22 electrons with spin and two valleys in a two-dimensional parabolic dot

N = 22 electrons with spin and two valleys have H = Σ½(pᵢ² + rᵢ²) + ΣV(rᵢⱼ) on ℝ², in oscillator units, with V = 4/r for each of 231 pair distances r. E is the ground-state energy.

Bounds are rounded outwards (lower ones down, upper ones up), and the constants in the Onsager bound in the safe direction. Gaps come from the printed numbers.

Filling shells gives 4 × 1 + 8 × 2 + 10 × 3 = 50 for V = 0, of which 49 is internal. Keeping fractions x of the internal kinetic energy and y of the trap leaves 49√(xy).

Tangent: convexity in r² gives 1/r ≥ 3/(2 × 4.55) − r²/(2 × 4.55³). Over 231 pairs that uses 22 × 4/4.55³ = 0.93422 of the trap, so E ≥ 1 + 49√0.06578 + 1386/4.55, at least 318.18.

Pairs: give them 0.9 of the kinetic energy and 0.99 of the trap, as 1.8p²/22 + 0.99r²/44 + 4/r each. Its levels are certified to be at least 1.4184 if even and 1.4227 if odd, and the Young diagram [4⁵,2] allows the most even pairs, (231 − 19)/2 = 106. So E ≥ 1 + 49√(0.1 × 0.01) + 106 × 1.4184 + 125 × 1.4227 ≥ 330.73. Giving them everything, as Hall and Post do, yields 331.30, which is better.

Onsager: centre a countercharge 22 on the centre of mass, ρ = 0, with surface density ∝ √(6² − ρ²). In the plane its potential is at least 16.5π(1 − ρ²/72)/6, and its self-energy is 145.2π/6. Spreading each electron on a sphere of radius 6/√66 costs at most √66/6. As field energy is positive, ΣV + 0.959932 × ½Σρᵢ² ≥ 4 × (114.0398 − 29.7882) up to rounding, so E ≥ 1 + 49√0.040068 + 337.0064, at least 347.81.

From above, average the C(12, 10) determinants of least quanta at internal frequency Ω. By relative quanta q, with 1/r in units of √(πΩ/2):
q | pairs | ⟨1/r⟩ | product
0 | 5031/88 | 1 | 57.170
1 | 1985/22 | 1/2 | 45.114
2 | 1791/44 | 1/2 | 20.352
3 | 775/22 | 3/8 | 13.210
4 | 675/88 | 3/8 | 2.876
The sum is 138.722, so the energy is 1 + 24.5(Ω + 1/Ω) + 695.449√Ω, and Ω = 0.17 gives E ≤ 436.03.

Relative to the shift 436.03 − 50, the gaps are 31% for the tangent, 27% for pairs and 23% for Onsager, so 347.81 ≤ E ≤ 436.03.

For other N:
N | free | tangent point | tangent bound | radius | Onsager | Ω | upper
11 | 18 | 3.6 | 96.72 | 4.8 | 95.14 | 0.19 | 132.85
21 | 47 | 4.45 | 294.09 | 5.9 | 319.43 | 0.17 | 402.91
23 | 53 | 4.6 | 343.17 | 6.1 | 377.14 | 0.16 | 470.25
44 | 140 | 5.7 | 1027.75 | 7.55 | 1209.74 | 0.15 | 1412.81